The ground-state spin of Fe₉ as a 9-site fragment of the face-centred cubic lattice

All 9 sites are Fe³⁺ (s = 5/2). H = Σ J Sᵢ·Sⱼ over 10 bonds (model values, cm⁻¹):
J = 50 on 1–2, 1–3, 2–3, 3–5, 4–5, 5–6, 5–7, 7–8, 7–9, 8–9
Without diagonalizing, which total spin from 1/2 to 45/2 has the least energy E(S)? M is the total Sᶻ.

Bounds are rounded outwards (lower ones down, upper ones up). Differences and the percentage come from the printed bounds.

Lieb–Mattis fails on the loop 1–2–3–1, with its 3 antiferromagnetic bonds. A best collinear state turns 3, 4, 6, 7 down and frustrates 1–2, 8–9, for an energy −3125 + 2×625 = −1875 and |M| = 5/2. Others tie with it at |M| = 15/2.

S(A) sums the spins on the sites A, and a ⊗ b → c gives the sizes of two spins and of their sum. In a coupled state Sᵢ acts as gᵢS(A) (projection theorem), with g = 1 at first. Joining A to B adds the energy K times the product S(A)·S(B), where K = Σ J gᵢgⱼ over the bonds between them:
  Align S(3,4,6) to 15/2: g = 1/3.
  S₁ with S₂, 5/2 ⊗ 5/2 → 2: product (6 − 8.75 − 8.75)/2 = −5.75, K = 50, energy −287.5; g scales by 1/2 and 1/2.
  S₈ with S₉, 5/2 ⊗ 5/2 → 2: product (6 − 8.75 − 8.75)/2 = −5.75, K = 50, energy −287.5; g scales by 1/2 and 1/2.
  S(1,2) with S(3,4,6), 2 ⊗ 15/2 → 11/2: product (35.75 − 6 − 63.75)/2 = −17, K = 2×50×(1/3)×(1/2) = 50/3, energy −850/3; g scales by (6 − 17)/35.75 = −4/13 and 17/13.
  S(1,2,3,4,6) with S₇, 11/2 ⊗ 5/2 → 8: product (72 − 35.75 − 8.75)/2 = 13.75, K = 0, energy 0; g scales by (35.75 + 13.75)/72 = 11/16 and 5/16.
  S₅ with S(8,9), 5/2 ⊗ 2 → 9/2: product (24.75 − 8.75 − 6)/2 = 5, K = 0, energy 0; g scales by (8.75 + 5)/24.75 = 5/9 and 4/9.
  S(1,2,3,4,6,7) with S(5,8,9), 8 ⊗ 9/2 → 7/2: product (15.75 − 72 − 24.75)/2 = −40.5, K = 3×50×(187/624)×(5/9) + 50×(5/16)×(5/9) + 2×50×(2/9)×(5/16) = 4750/117, energy −21375/13.
So min E ≤ −2×287.5 − 850/3 − 21375/13 = −97600/39, with S = 7/2. A matrix-product state certifies E(7/2) ≤ −2561.9. Any sector with a lower bound above that is out.

Split H − 75M into solvable pieces, whose minima add up to a lower bound. M′ is a piece's own M:
  21 S₅·S(3,7) is least at 5/2 ⊗ 5 → 5/2: 21×(−15) = −315
  21 S₅·S(4,6) − 75M′ is least at 5/2 ⊗ 5 → 7/2: 21×(−11.5) − 75×(7/2) = −504
  29 S₅·S(3,4,6,7) is least at 5/2 ⊗ 10 → 15/2: 29×(−27.5) = −797.5
  25 S(1,2,3)² − 75M′ is least at spin 1/2: 25×0.75 − 75×(1/2) = −18.75; likewise S(7,8,9)²
Bonds in several pieces get their full J: 29 + 21 = 50 on 3–5, 4–5 (and bonds equivalent by symmetry). The pieces' fields total 75 on every site. Subtract the squares' s(s+1) terms, 1312.5. The sum is −315 − 504 − 797.5 − 2×18.75 − 1312.5 = −2966.5, so at M = S, E(S) ≥ −2966.5 + 75S. That reaches −2561.9 at S ≈ 5.39, and excludes S ≥ 11/2.

A moment bound minimizes ⟨H⟩ requiring only ⟨O†O⟩ ≥ 0 for spin polynomials O of a given degree (at degree 3, scalars and vectors on connected sites), and that S² acts as S(S+1) in the moments used. Optimality adds two facts about a sector's lowest state: ⟨[H, Sᵢ·Sⱼ×Sₖ]⟩ = 0, and ⟨[O, [H, O]]⟩ ≥ 0 for O = Σ c Sᵢ·Sⱼ. Certified bounds on E(S) (costs are for S = 7/2), with a dash where one wasn't run:
S | multiplets | degree 1 (11 moments, <0.1 s) ≥ | degree 2 (131, 0.1 s) ≥ | + optimality (131, 0.1 s) ≥ | + degree 3 (303, 0.3 s) ≥ | trial ≤
1/2 | 26,775 | −3007.8 | −2501.4 | – | – | –
3/2 | 50,904 | −3049.5 | −2551.0 | – | – | −2548.1
5/2 | 70,146 | −3062.6 | −2573.0 | −2572.5 | −2569.4 | −2555.0
7/2 | 83,000 | −3049.8 | −2566.7 | −2565.9 | −2562.1 | −2561.9
9/2 | 88,900 | −3011.7 | −2530.5 | −2529.7 | −2526.4 | −2511.8
The spins not listed are already excluded.

Degree 1 removes none; degree 2 removes S = 1/2, 3/2 and 9/2; optimality removes none; degree 3 removes none. E(7/2) is enclosed to 0.2 cm⁻¹ (0.0078% of 2561.9). The bounds don't decide between S = 5/2 and 7/2. The trial energy for S = 5/2 is 6.9 cm⁻¹ above that for 7/2, and E(5/2) is enclosed to 14.4.

Uncertified mean ⟨Sᶻᵢ⟩ at M = S = 7/2 in the last relaxation (trial state in brackets): −0.71 (−0.72) on {1,2,8,9}, 1.91 (1.91) on {3,7}, 2.24 (2.24) on {4,6}, −1.93 (−1.93) on {5}. Over all sites they add up to M, apart from rounding.